The third electron miniband of an InAs/InP superlattice with four layers in 16.7 nm

At zero in-plane momentum, an electron's envelope u(z) has H = −(d/dz) p (d/dz) + V, with p = (38.1/m) meV nm² for a relative mass m. These model layers repeat without end:

layer | material | d (nm) | V (meV) | m
1 | InP | 1.2 | 600 | 0.08
2 | InAs | 6 | 0 | 0.023
3 | InP | 2.5 | 600 | 0.08
4 | InAs | 7 | 0 | 0.023

Enclose miniband 3 for all Bloch vectors, in meV.

All bounds are rounded outwards (lower ones down, upper ones up). Widths, gaps and percentages come from the printed bounds.

A free (Neumann) cut lets u jump, so it can only lower the levels. A hard (Dirichlet) one forces u = 0, and can only raise them. Neither leaves any dependence on the Bloch vector. Cutting all four interfaces leaves boxes with levels V + p(jπ/d)², from j = 0 if free and j = 1 if hard. Here p ≈ 476.25, 1656.5, 476.25, 1656.5 and pπ²/d² ≈ 3264, 454.1, 752.1, 333.7. Rounded outwards, the free levels start 0, 0, 333, 454 and the hard ones 334, 455, 1335, 1353.

Cutting through the middles of layers 1 and 3 leaves two wells.

between layers | lowest free levels ≥ | lowest hard levels ≤
1 and 3 | 93.2, 506.3 | 159.4, 745.0
3 and 1 | 78.8, 414.1, 999.3 | 130.5, 592.9, 1474.7

Sorted, these put miniband 3 in [414.1, 592.9] and miniband 4 above 506.3, which doesn't separate them.

Each level is certified by a count. A layer's solution with end values u and w gives ⟨H − E⟩ = a(u² + w²) − 2buw, where q = √(|E − V|/p), a = pq cot qd and b = pq/sin qd (hyperbolic if E < V). Adding these forms gives an exact Schur complement, a cyclic matrix in which neighbouring interfaces couple by −b (the last by +b if u is antiperiodic). So the levels below E number Σ ⌊qd/π⌋, over layers with E > V, plus that matrix's negative pivots (Wittrick–Williams).

By Floquet theory the bottom of miniband 3 is the third periodic level. At E = 446.5, with p and q unrounded in the later columns:

layer | E − V | q | qd | a | b
1 | −153.5 | 0.5677 | 0.681 | 456.46 | 367.76
2 | 446.5 | 0.5192 | 3.115 | −32379.79 | 32391.21
3 | −153.5 | 0.5677 | 1.419 | 303.98 | 138.93
4 | 446.5 | 0.5192 | 3.634 | 1602.26 | −1818.48

From the interface before layer 1, the diagonal is 2058.72, −31923.33, −32075.81, 1906.24 and the corner entry 1818.48. These rounded entries have pivots 2059, −31989, 723, 0.36, of the same signs as the exact ones, so the count is 1 + 1 = 2 and the bottom is above 446.5.

The top of miniband 3 is the third antiperiodic level. At E = 490.2:

layer | E − V | q | qd | a | b
1 | −109.8 | 0.4802 | 0.576 | 439.853 | 375.737
2 | 490.2 | 0.5440 | 3.264 | 7329.805 | −7384.990
3 | −109.8 | 0.4802 | 1.200 | 274.265 | 151.423
4 | 490.2 | 0.5440 | 3.808 | 1146.077 | −1457.916

From the interface before layer 1, the diagonal is 1585.930, 7769.658, 7604.070, 1420.342 and the corner entry −1457.916. These rounded entries have pivots 1586, 7681, 503, −0.29, of the same signs as the exact ones, so the count is 2 + 1 = 3 and the top is below 490.2.

Bisecting on the same count gives the levels for each choice of cut:

cut at | bottom ≥ | top ≤ | excess over the last row's width | time
every interface | 333 | 1335 | 2197% | –
every barrier | 414.1 | 592.9 | 310% | 0.3 s
middle of layer 1 only | 431 | 550 | 173% | 64 ms on average
middle of layer 2 only | 150 | 584 | 895% | –
middle of layer 3 only | 443.4 | 496.9 | 23% | –
middle of layer 4 only | 151 | 491 | 679% | –
no cut | 446.54 | 490.16 | – | 38 ms

The free cut in layer 1 loses about 16 at the bottom. Adding γu² just after it and subtracting γu² just before it changes nothing in the uncut crystal, but makes the bound 441.91 at γ = −88, 446.54 at γ = −180 and 412.67 at γ = −350 meV nm. These γ are chosen from the uncut crystal's edge state, as about half, once and twice its p(du/dz)/u ≈ −177 there.

With no cut, the bottom is also at most 446.55 and the top at least 490.15, so the width lies in [43.60, 43.62]. Miniband 2 ends in [146.20, 146.21], so the gap below lies in [300.33, 300.35]. Miniband 4 starts in [610.29, 610.30], so the gap above lies in [120.13, 120.15].